Particular solutions in a convex heptagon

The vertices are A(0, 0), B(1, 0), C(4, 1), D(7, 3), E(8, 4), F(7, 5) and G(0, 4), anticlockwise. Enclose the lowest eigenvalues of the continuum −∇² with hard walls.

Bounds are rounded outwards (lower ones down, upper ones up), and the relative error ε is rounded up.

In polar coordinates about a corner, with θ = 0 on the next side and continuous across the polygon, write [ν] = J_ν(1r) sin νθ. If ν is a multiple of 180°/angle, this vanishes on both adjacent sides. The sum u of the terms below solves −∇²u = 1²u exactly, and is fitted to be small on the walls. Every fit starts from an accurate finite-element estimate of the level.

corner | angle | terms | r, θ at (2.5, 2.5) | value there
A | 90° | −0.19[2] | 3.536, 45.0° | −0.086
B | 161.57° | 0.33[1.114] + 0.41[2.228] − 0.46[3.342] | 2.915, 40.6° | 0.209
C | 164.74° | 0.56[1.093] − 0.19[2.185] − 0.1[3.278] | 2.121, 101.3° | 0.342
D | 168.69° | 0.36[1.067] − 0.17[2.134] − 0.41[3.201] | 4.528, 141.3° | −0.174
E | 90° | −0.03[2] | 5.701, 60.3° | 0.004
F | 126.87° | 0.59[1.419] + 0.59[2.838] | 5.148, 20.9° | 0.082
G | 98.13° | 1.32[1.834] | 2.915, 59.0° | 0.624

side | u at its midpoint, corner by corner | proved bound on its size along the side
AB | 0.0066 + 0.0124 − 0.0004 − 0.1006 + 0.0915 = 0.0095 | 0.0098
BC | −0.0331 − 0.0478 + 0.0039 − 0.1716 + 0.2632 = 0.0146 | 0.019
CD | 0.026 − 0.055 − 0.003 + 0.308 − 0.269 = 0.007 | 0.022
DE | 0.0056 − 0.0021 − 0.0115 + 0.1065 − 0.0887 = 0.0098 | 0.011
EF | −0.0144 + 0.0624 − 0.0714 + 0.0417 − 0.0327 = −0.0144 | 0.015
FG | 0.0320 − 0.1505 + 0.0521 + 0.0827 − 0.0061 = 0.0102 | 0.020
GA | 0.1131 + 0.0080 + 0.0054 + 0.0012 − 0.1158 = 0.0119 | 0.020

On the disc of radius 1.8 about (2.5, 2.5), the angular mean of u is 1.001 J₀(1r), whose square integrates to 1.001²π×1.8²(J₀² + J₁²), with J₀ = 0.340 and J₁ = 0.582 at the rim. So ‖u‖ ≥ 2.15. Then ε = (wall maximum)√area/‖u‖ ≤ 0.022√25/2.15 ≤ 0.052, and Moler–Payne puts a level between 1²/(1 ± ε), in [0.95, 1.06]. It is λ₁, since finite elements prove λ₂ ≥ 1.73. Longer sums, with the wavenumber refitted, give:

terms | relative error ε | lower | upper | time
16 | 0.040 | 0.974 | 1.056 | 0.2 s
24 | 0.0029 | 1.0123 | 1.0183 | 0.3 s
32 | 0.00099 | 1.0142 | 1.0163 | 0.5 s
40 | 5.4×10⁻⁵ | 1.01522 | 1.01534 | 0.6 s
48 | 9.9×10⁻⁶ | 1.015271 | 1.015292 | 0.6 s

With one corner left out and all 32 terms placed at the others, ε is 0.031 without C (ν = 1.093), 0.012 without B (ν = 1.114), 0.0062 without G (ν = 1.834), 0.0040 without D (ν = 1.067), 0.0038 without F (ν = 1.419), 0.00047 without E (ν = 2) and 0.00043 without A (ν = 2).

Higher levels are enclosed in the same way, and numbered by finite-element bounds on their neighbours.

level | the one before ≤ | the next ≥ | ε, 48 terms | enclosure
2 | 1.02 | 2.61 | 2.6×10⁻⁵ | 1.744186 to 1.744278
3 | 1.75 | 3.13 | 3.1×10⁻⁵ | 2.64461 to 2.64478
4 | 2.65 | 3.71 | 0.00012 | 3.17218 to 3.17295